Error bounds on the inverse-distance sum at Ge in GeH₂F

GeH₂F has the mirror plane yz, with z pointing from Ge to F and the GeH₂ bisector tilted by ω from −z towards +y. It has Ge–H = 1.56 Å, Ge–F = 1.76 Å, ∠HGeH = 112° and ω = 61°. Ĥ is the Coulomb Hamiltonian of 9 electrons (34 more are frozen) in 8 orbitals: 5a″² 14a′² 15a′² 6a″² 16a′¹ of Hartree–Fock (ROHF) in cc-pVDZ, and the 3 virtual combinations closest to the STO-3G space. Its rounded integrals define a finite-basis problem, not the continuum one. Energies are in mEh, with totals counted from E(ROHF) = −2175.929 Eh. The spin-averaged Fock levels are 5a″ −616 (88% on F), 14a′ −611 (92% on F), 15a′ −580 (53% on F), 6a″ −481 (59% on H), 16a′ −164 (87% on Ge), 17a′ 321 (79% on Ge), 18a′ 377 (52% on Ge) and 7a″ 426 (61% on Ge). Percentages are uncertified weights of orbitals on sets of like atoms and, below, of vectors in excitations i → a of the ROHF determinant (only the largest are listed).

ψ is the lowest of 1182 ²A′ states (in Cs), and A is the inverse-distance sum at Ge, Σ1/r over the active electrons, with r measured from the Ge nucleus (in a₀⁻¹). Operators are projected on these states. Enclose ⟨A⟩ in ψ from the means E, a and standard deviations σ, Δ of Ĥ, A in trial states φ: configuration interaction truncated by excitation rank. A sharp floor under the second level may be used. Bounds are rounded outwards. Widths are taken from the printed bounds; other table entries, intermediate steps and diagnostics use unrounded values.

As an exception, ratios quoted in the text come from the printed numbers. Bounds on sin θ are rounded up, and the worst-case cos θ down.

The one-electron matrix of A has the rounded eigenvalues 0.295, 0.297, 0.326, 0.331, 0.464, 0.521, 0.582, 0.593. Filling the unrounded ones from either end with 5 up spins and 4 down spins gives A₋ = 2.96 ≤ A ≤ A₊ = 4.66. Shell by shell, ROHF gives 2×0.3112 (5a″) + 2×0.3082 (14a′) + 2×0.3826 (15a′) + 2×0.3953 (6a″) + 0.4778 (16a′) ≈ 3.272. The determinant's Δ² = 2×0.108² (6a″ → 7a″) + 2×0.0715² (15a′ → 18a′) + 2×0.0580² (15a′ → 17a′) + 2×0.0556² (5a″ → 7a″) + 2×0.0375² (14a′ → 18a′) + 0.0369² (16a′ → 18a′) + … ≈ 0.229², and its σ² = 182² is 15% 15a′² → 17a′², 14% 6a″² → 18a′² and 12% 6a″² → 7a″². The second ²A′ level (41% 15a′ → 16a′), rounded down, is β = 269. A verified Cholesky factorization of Ĥ − β plus a rank-one term proves that only ψ lies below it (this step needs the whole matrix, and is not timed below).

Write ψ = φ cos θ + χ sin θ, with χ ⊥ φ. Any admixture of levels above β adds to the spread of φ's energy, so (Temple, Eckart) tan θ ≤ σ/(β − E), which for CIS is 181.6/(269 + 0.2): at worst, sin θ = 0.5593 and cos θ = 0.8289. If B ⪰ 0 has mean b in φ, Cauchy–Schwarz gives ⟨B⟩ ≥ ⟨ψ|B|φ⟩²/b ≥ (b cos θ − Δ sin θ)²/b for a positive bracket (Weinhold). Here a = 3.272 and Δ = 0.2294. For B = A − 2.96 the bracket is 0.312×0.8289 − 0.2294×0.5593 = 0.130, so ⟨A⟩ ≥ 2.96 + 0.130²/0.312 ≈ 3.01. For B = 4.66 − A the bracket is 1.388×0.8289 − 0.2294×0.5593 = 1.022, so ⟨A⟩ ≤ 4.66 − 1.022²/1.388 ≈ 3.91.

The same steps for each trial state, with the milliseconds taken to find it, give:
φ | dimension | ms | E | σ | a | Δ | sin θ ≤ | lower | upper
ROHF | 1 | <0.1 | 0.0 | 182 | 3.272 | 0.229 | 0.561 | 3.01 | 3.91
CIS | 17 | 0.3 | −0.2 | 182 | 3.272 | 0.229 | 0.560 | 3.01 | 3.91
CISD | 141 | 2 | −27.1 | 42.1 | 3.280 | 0.215 | 0.141 | 3.21 | 3.37
CISDT | 495 | 17 | −27.7 | 24.6 | 3.279 | 0.214 | 0.0826 | 3.242 | 3.324
CISDTQ | 922 | 99 | −27.9 | 3.94 | 3.279 | 0.214 | 0.0133 | 3.273 | 3.286
CISDTQ5 | 1138 | 170 | −27.9 | 0.465 | 3.2795 | 0.214 | 0.00157 | 3.2788 | 3.2802
CISDTQ56 | 1180 | 220 | −27.9 | 0.0848 | 3.27949 | 0.214 | 0.000286 | 3.27936 | 3.27962

The ROHF value, 3.272411, is first excluded by CISDTQ, and CISDTQ56 proves that correlation in this space raises ⟨A⟩ by 0.00694 to 0.00721 a₀⁻¹. The width at CISDTQ56 is 3.7% of 0.00708, the distance from ROHF's 3.27241 to the uncertified true 3.27949.

Diagonalization (uncertified) gives E₀ = −27.94 and ⟨A⟩ = 3.279488, and locates the slack. For some of the trial states, the table compares the bound on sin θ that an exact E₀ would allow with the true value, and then shows what the error χ is made of and how much it changes ⟨A⟩:
φ | E − E₀ | Eckart's √((E − E₀)/(β − E₀)) | true sin θ | χ | unsigned cosine of χ and (A − a)φ | linear term, sin 2θ ⟨χ, Aφ⟩ | ⟨A⟩ − a
CIS | 28 | 0.31 | 0.16 | 95% doubles | 0.034 | 0.0024 | 0.0071
CISD | 0.81 | 0.053 | 0.021 | 68% triples | 0.037 | −0.00034 | −0.00019
CISDT | 0.25 | 0.030 | 0.011 | 96% quadruples | 0.026 | 0.00012 | 0.00016
CISDTQ | 0.0045 | 0.0040 | 0.0012 | 97% 5-fold excitations | 0.0059 | −3.0×10⁻⁶ | −2.2×10⁻⁶
CISDTQ5 | 4.6×10⁻⁵ | 0.00040 | 0.00010 | 96% 6-fold excitations | 0.0021 | 9.0×10⁻⁸ | 9.8×10⁻⁸

At CISD, the bound on sin θ is 6.7 times the truth: it allows for an error only 297 above E₀, while the root-mean-square excitation is 2000. For CISD, (A − a)φ is 96% singles and χ mainly triples, and taking the two as parallel overstates the linear term 27-fold.

With CISDTQ56's sin θ ≤ 0.000286, the same quantity at some other places (* averaged over equivalent places) is bounded too:
place | range | ROHF | a | Δ | lower | upper
F | [2.23, 7.98] | 6.9535 | 6.93153 | 0.520 | 6.93123 | 6.93183
H* | [2.15, 4.34] | 2.9055 | 2.90989 | 0.300 | 2.90972 | 2.91007

This proves the order H < Ge < F.

Varying Ge–F, with new orbitals, CISDTQ56 gives:
Ge–F | β − E | σ | sin θ ≤ | range | a | Δ | lower | upper
1.50 Å | 330 | 0.0941 | 0.000286 | [3.22, 4.79] | 3.60337 | 0.221 | 3.60324 | 3.60350
1.76 Å | 297 | 0.0848 | 0.000286 | [2.96, 4.66] | 3.27949 | 0.214 | 3.27936 | 3.27962
2.10 Å | 193 | 0.0275 | 0.000142 | [2.64, 4.58] | 2.94631 | 0.216 | 2.94625 | 2.94638
2.40 Å | 126 | 0.00684 | 5.44×10⁻⁵ | [2.44, 4.57] | 2.762624 | 0.221 | 2.762600 | 2.762649
2.80 Å | 70 | 0.000794 | 1.14×10⁻⁵ | [2.24, 4.56] | 2.598864 | 0.229 | 2.598858 | 2.598870

So ⟨A⟩ falls at each step from 1.50 Å to 2.80 Å.